Second-order bounds on the electron repulsion of uracil

Uracil, C₄H₄N₂O₂, is the planar ring NH–C(O)–NH–C(O)–CH–CH, numbered 1 to 6 in that order, with O7 on C2 and O8 on C4. The ring atoms lie on a circle in the yz plane, with z pointing from its centre to N1 and numbers increasing from +z towards +y, and outside bonds are radial. It has N1–C2 = 1.39, C2–N3 = 1.39, N3–C4 = 1.40, C4–C5 = 1.47, C5–C6 = 1.36, C6–N1 = 1.37, C2–O7 = 1.22, C4–O8 = 1.22, N–H = 1.01 and C–H = 1.09 Å. Ĥ is the Coulomb Hamiltonian of 10 π electrons (48 more are frozen) in 8 orbitals: π₁² π₂² π₃² π₄² π₅² of Hartree–Fock (RHF) in cc-pVDZ, and the 3 virtual π combinations closest to the STO-3G space. Its rounded integrals define a finite-basis problem, not the continuum one. Energies are in Eh, with totals counted from E(RHF) = −412.495 Eh. The Fock levels are π₁ −0.660 (25% on C2), π₂ −0.562 (30% on O8), π₃ −0.518 (25% on O7), π₄ −0.424 (44% on N3), π₅ −0.358 (44% on C5), π₆ 0.184 (41% on C6), π₇ 0.247 (48% on C2) and π₈ 0.386 (28% on C4). Percentages are uncertified weights of orbitals on atoms and, below, of vectors in excitations i → a of the RHF determinant (only the largest are listed).

ψ is the lowest of 1176 ¹A′ states (in Cs), and A is the electron repulsion, Σ1/r_ij over pairs of the 10 active electrons (in Eh). Operators are projected on these states. Enclose ⟨A⟩ in ψ with a width quadratic in the error of the trial states φ: configuration interaction truncated by excitation rank. A sharp floor under the second level may be used. Bounds are rounded outwards. Widths are taken from the printed bounds; other table entries, intermediate steps and diagnostics use unrounded values.

As exceptions, shares of the width and ratios quoted in the text come from the printed numbers. The bound s on the sine of φ's angle to ψ is rounded up.

On the ¹A′ states, verified factorizations give A₋ = 10.73 ≤ A ≤ A₊ = 13.86. The second ¹A′ level (78% π₅ → π₆), rounded down, is β = 0.251. A verified Cholesky factorization of Ĥ − β plus a rank-one term proves that only ψ lies below it (this step needs the whole matrix, and is not timed below). Let E and a be the means in φ, r = (Ĥ − E)φ, σ = ‖r‖ and f = (A − a)φ. By Temple and Eckart, the sine of φ's angle to ψ is at most s = σ/√(σ² + (β − E)²).

For x ⊥ φ, subtracting [Ĥ, |x⟩⟨φ| − |φ⟩⟨x|] from A leaves ⟨A⟩ unchanged since ψ is an eigenstate (the hypervirial theorem). In φ, the mean becomes a′ = a − 2⟨r, x⟩ and the spread ρ = ‖f − Kx‖, where K is Ĥ − E projected off φ. Splitting ψ along and across φ then puts ⟨A⟩ between a′ ∓ 2sρ + s²(A∓ − a′ ∓ 2σ‖x‖), and solving Kx ≈ f removes the term linear in s.

CISDTQ has E = −0.0655 and σ = 0.01020, so s = 0.01020/√(0.01020² + 0.3165²) ≈ 0.033. It has a = 11.05196, ‖f‖ = 0.2819 and ⟨r, f⟩ = 9.76×10⁻⁵. On f, K has mean 0.75095 and root mean square 0.81282, so the best multiple is x = (0.75095/0.81282²) f = 1.14 f, with ρ = 0.2819×√(1 − (0.75095/0.81282)²) ≈ 0.108. With x minimizing ρ among m vectors f, Kf, …:
m | ms | ρ | ‖x‖ | a′ | 2sρ | lower | upper
0 | – | 0.282 | 0 | 11.05196 | 0.0181 | 11.033 | 11.074
1 | 8 | 0.108 | 0.320 | 11.05174 | 0.00695 | 11.044 | 11.062
2 | 23 | 0.0470 | 0.421 | 11.05199 | 0.00303 | 11.0486 | 11.0580
4 | 39 | 0.0129 | 0.457 | 11.05185 | 0.000831 | 11.0506 | 11.0557
8 | 60 | 0.00163 | 0.464 | 11.05186 | 0.000105 | 11.0514 | 11.0549
16 | 89 | 1.76×10⁻⁵ | 0.464 | 11.05186 | 1.13×10⁻⁶ | 11.0515 | 11.0548

At m = 8 the bounds are 11.05186 − 0.000105 − 0.00104×(0.322 + 0.0095) and 11.05186 + 0.000105 + 0.00104×(2.808 + 0.0095). The two terms in ρ are then 6.0% of the width, against 88% at m = 0. The last x is 16% π₄ → π₆, 15% π₃ → π₇ and 14% π₂ → π₇, and its largest contributions to a′ − a are −8.9×10⁻⁶ (π₃² π₄² π₅² → π₆² π₇² π₈²), −8.2×10⁻⁶ (π₂² π₄² π₅² → π₆² π₇² π₈²) and −6.4×10⁻⁶ (π₁² π₂² π₅² → π₆² π₇² π₈²).

Diagonalization gives 11.0519, from which these errors are counted. Each row uses the first m within 15% of its best width (before clipping to A's range), and the last column divides its width by 0.0771, the distance from RHF's 11.1290 to the uncertified true 11.0519 (A₋ or A₊ marks a bound no better than that):
φ | dimension | σ | s | error of a | of the last a′ | width at m = 0 | m used | lower | upper | relative width
RHF | 1 | 0.249 | 0.704 | 0.077 | −0.032 | 2.4 | 2 | A₋ | 12.7 | 26
CISD | 136 | 0.0738 | 0.230 | 0.0050 | −0.0012 | 0.44 | 4 | 11.02 | 11.21 | 2.5
CISDT | 466 | 0.0692 | 0.216 | 0.0046 | −0.0011 | 0.41 | 4 | 11.02 | 11.20 | 2.3
CISDTQ | 901 | 0.0102 | 0.0322 | 8.0×10⁻⁵ | −1.7×10⁻⁵ | 0.041 | 8 | 11.0514 | 11.0549 | 0.045
CISDTQ5 | 1126 | 0.00848 | 0.0268 | 5.4×10⁻⁵ | −1.2×10⁻⁵ | 0.034 | 8 | 11.0515 | 11.0540 | 0.032

From CISD to CISDTQ5, s falls 8.6-fold, the plain width 13-fold and the corrected one 76-fold. The RHF value, 11.129001, is first excluded by CISDTQ, and CISDTQ5 proves that correlation in this space lowers ⟨A⟩ by 0.0750 to 0.0776 Eh.